Delsarte–Yudin bounds for 9 pure states on ℂP² with the Riesz repulsion 1/r⁶

N = 9 pure states of a system with 3 levels act as classical particles. Unit vectors x and y have the distance r = √(1 − |⟨x,y⟩|²). The energy E sums 1/r⁶ over all 36 pairs, and E₀ is its minimum.

Bounds are rounded outwards (lower ones down, upper ones up). Gaps come from the printed bounds.

With t = |⟨x,y⟩|², a pair has f(t) = 1/(1 − t)³. The zonal polynomials of ℂP² are P₁ = (3t − 1)/2, P₂ = (10t² − 8t + 1)/3, P₃ = (35t³ − 45t² + 15t − 1)/4, P₄ = (126t⁴ − 224t³ + 126t² − 24t + 1)/5, … By the addition theorem, each structure factor S_k = 1 + (2/9) Σ_pairs P_k(t) is a sum of squares. For h = Σ c_k P_k,
E = 40.5 c₀ − 4.5 h(1) + Σ_pairs (f − h) + 4.5 Σ_(k≥1) c_k S_k,
so E₀ ≥ 40.5 c₀ − 4.5 h(1) if h ≤ f and c₁, c₂, … ≥ 0.

Where should h touch f? The uniform moments are ⟨t^j⟩ = 1/3, 1/6, … If S₁ to S_m vanished, a particle's 8 partners would have Σ t^j = 9⟨t^j⟩ − 1 = 2, 1/2, … up to j = m. Rule m, the Gauss or Radau quadrature for these sums, puts w partners at each root t of a polynomial. As f's derivatives are nonnegative, its Hermite interpolant there is an h ≤ f. Each has c_k ≥ 0, and proves E₀ ≥ 4.5 Σ w f. The last column is the rule's own 1 + Σ w P_(m+1)(t), which no real configuration can make negative. All entries are calculated from the unrounded t and w.
m | polynomial | t (w) | f(t) | lower bound | S_(m+1)
1 | 4t − 1 | 1/4 (8) | 2.370 | 85.3333333 | 0
The rule for m = 2 is the same. Rule 1 has S₃ = 2.0, S₄ = 0.79, S₅ = 0.63, S₆ = 1.4, S₇ = 0.90, and nothing negative up to k = 12, so by duality those degrees add nothing.

The best of 1000 numerical descents has, numerically, the same distances around every particle. Its pairs lie at t = 1/4 (×36), where f = 2.370. Its verified energy gives 85.3333333 ≤ E₀ ≤ 85.3333334. Relative to the upper bound, the gap is under 10⁻⁵% at degree 1.

This configuration is thus optimal to the accuracy shown. Numerically it has S₁ = 0, S₂ = 0, S₃ = 1.97.